Is there a gap in a qubit chain with the moves 001 ↔ 100 and 101 ↔ 110?

Each site of an infinite chain has the states |0⟩, |1⟩, and H = Σhᵢ, where hᵢ acts on 3 consecutive sites as P₁ + P₂ + (1/2)P₃, with orthogonal projectors on
P₁: |001⟩ + 3|100⟩
P₂: 2|101⟩ − 3|110⟩
P₃: the span of |010⟩, |011⟩
Bound Δ, the infimum of the positive spectrum over all finite defects and domain walls between zero-energy states.

All bounds are rounded outwards (lower ones down, upper ones up). The percentage width comes from the printed bounds, as does the percentage after “at least”, which is rounded down.

The moves conserve the count N(1). Up to period 3, the repeating patterns on which no term acts are 0 and 1.

Upper bounds. H maps a finite defect in such patterns only to other shapes and positions of it, and any positive level among these is at least Δ (z is the Bloch phase per step, tried at ±1). A search of hundreds of defects for low levels gave these examples:
- …000 1 000… only hops, in steps of 2. On it 10H = 15 + 3z + 3z⁻¹. At z = −1 this is 9/10.
- …111 0 111… only hops, in steps of 1. On it 26H = 39 − 12z − 12z⁻¹. At z = 1 this is 15/26.
- …000 111… reaches more than 1000 shapes. Keeping 3, 10, 40, 200, 1000 of them, always adding the narrowest neighbour (widths up to 4, 6, 8, 10, 12), and minimizing ⟨H²⟩/⟨H⟩, which ignores zero modes, gives Δ ≤ 0.5473, 0.53855, 0.53815, 0.53813, 0.53813.

On 4 sites, h₁+h₂ splits the strings on which it acts into connected classes:
0001 0100: [[1,3], [3,14]]/10, characteristic polynomial 20x² − 30x + 1, eigenvalues (15 − √205)/20, (15 + √205)/20
0010 1000: [[6,3], [3,9]]/10, characteristic polynomial 20x² − 30x + 9, eigenvalues (15 − 3√5)/20, (15 + 3√5)/20
0011 1001 1010 1100: [[78,39,0,0], [39,130,0,39], [0,0,105,−60], [0,39,−60,207]]/130, characteristic polynomial 5200x⁴ − 20800x³ + 27732x² − 14634x + 2619, eigenvalues 0.404, 0.595, 1.10, 1.90
0101 0110: [[21,−12], [−12,31]]/26, eigenvalues 1/2, 3/2
0111: 1/2
1011 1101 1110: [[21,−12,0], [−12,26,−12], [0,−12,18]]/26, characteristic polynomial 338x³ − 845x² + 552x − 81, eigenvalues 0.207, 0.752, 1.54

On 5 sites, h₁+h₂+h₃ has these lowest classes:
00001 00100 10000: [[1,3,0], [3,15,3], [0,3,9]]/10, characteristic polynomial 200x³ − 500x² + 282x − 9, eigenvalues 0.0339, 0.793, 1.67
00010 01000: [[6,3], [3,14]]/10, eigenvalues 1/2, 3/2
00011 01001 01010 01100: [[78,39,0,0], [39,195,0,39], [0,0,170,−60], [0,39,−60,272]]/130, characteristic polynomial 1300x⁴ − 7150x³ + 13498x² − 10245x + 2565, eigenvalues 0.503, 1.07, 1.54, 2.39
00101 00110 10001 10010 10100 11000: [[118,−60,39,0,0,0], [−60,168,0,39,0,0], [39,0,130,0,39,0], [0,39,0,195,0,39], [0,0,39,0,222,−60], [0,0,0,39,−60,207]]/130, eigenvalues 0.435, 0.936, 1.06, 1.54, …
00111 10011 10101 10110 11001 11010 11100: [[78,39,0,0,0,0,0], [39,195,0,0,39,0,0], [0,0,145,−60,−60,0,0], [0,0,−60,195,0,−60,0], [0,39,−60,0,220,0,39], [0,0,0,−60,0,195,−60], [0,0,0,0,39,−60,207]]/130, eigenvalues 0.494, 0.598, 0.877, 1.48, …
01111: 1/2
10111 11011 11101 11110: [[21,−12,0,0], [−12,39,−12,0], [0,−12,26,−12], [0,0,−12,18]]/26, characteristic polynomial 676x⁴ − 2704x³ + 3495x² − 1674x + 243, eigenvalues 0.259, 0.598, 1.19, 1.96

A short certificate, checked exactly, is M = 0.75{h₁,h₂} + 0.25{h₂,h₃} + {h₁,h₃} + ΣᵢΣ_P aᵢ(P) g(P) Pᵢ ≥ 0, where h = Σg(P) P:
projector | g | a₁, a₂, a₃ | g − Σa
P₁ | 1 | 0.4, −0.1, 0.34 | 0.36
P₂ | 1 | 0, 0.25, 0.39 | 0.36
P₃ | 1/2 | 0.01, 0.11, 0.02 | 0.36
The anticommutators have total weight 1 at each distance up to 2, as in H², and farther terms commute and have products ≥ 0. So the translates of M add up to at most H² − 0.36H, and Δ ≥ 0.36.

Lower bounds. Let εₘ be the least nonzero level of m consecutive terms with open ends. Terms more than 2 apart commute, so their products are ≥ 0, and ‖h‖ ≤ 1. Squaring the block and adding its translates, as Knabe did, then gives Δ ≥ (mεₘ − 2²)/(m − 2), which no length below makes positive. More flexibly, a semidefinite program makes Σᵢⱼhᵢhⱼ/(m − |i − j|) − γΣhᵢ/m + Y⊗1 − 1⊗Y ≥ 0 on the block, where Y acts on the excited states of m − 1 terms, within each class of strings that they connect. Over all translates Y cancels and only distant products are missing, so H² ≥ γH and Δ ≥ γ.
m | largest matrix | εₘ ≥ | in the class of | unknowns in Y | γ | seconds
3 | 7 | 0.0339 | 00001 | 26 | 0.483 | 0.06
4 | 13 | 0.0356 | 000001 | 85 | 0.5337 | 0.08
5 | 24 | 0.0356 | 0000001 | 289 | 0.5357 | 0.1
6 | 46 | 0.0357 | 00000001 | 1022 | 0.53793 | 0.4
7 | 86 | 0.0357 | 000000001 | – | not run | 0.2
8 | 166 | 0.0357 | 0000000001 | – | not run | 0.1
9 | 314 | 0.0357 | 00000000001 | – | not run | 0.3

What mattered at m = 6. Each version of that inequality is limited by a worst block state (uncertified), whose products at distance 0, 1, … add up to about the best γ, in units of its energy. With Y = 0 it has ≈0, <1, 2, 2, 58, 38% of its energy on successive terms, whereas Y forces equal shares.
version | % of its energy in the leading parts of h | products by distance | γ
Y = 0 | P₃: 60, P₁: 40 | 0.701, −0.722, −0.090, ≈0, ≈0, ≈0 | none
no products beyond distance 2 | P₃: 99, P₁: 1, the rest: <1 | 0.507, 0.010, −0.033 | 0.484
full | P₃: 97, P₁: 3, the rest: <1 | 0.515, 0.025, −0.045, 0.039, 0.002, 0.002 | 0.53793

So 0.53793 ≤ Δ ≤ 0.53813, a width of 0.037% of the upper bound. The level ε₉ ≤ 0.0358, with ≈0, ≈0, ≈0, <1, <1, 3, 2, 61, 34% of its energy on successive terms, lies at least 93% below Δ: the ends put it inside the bulk gap.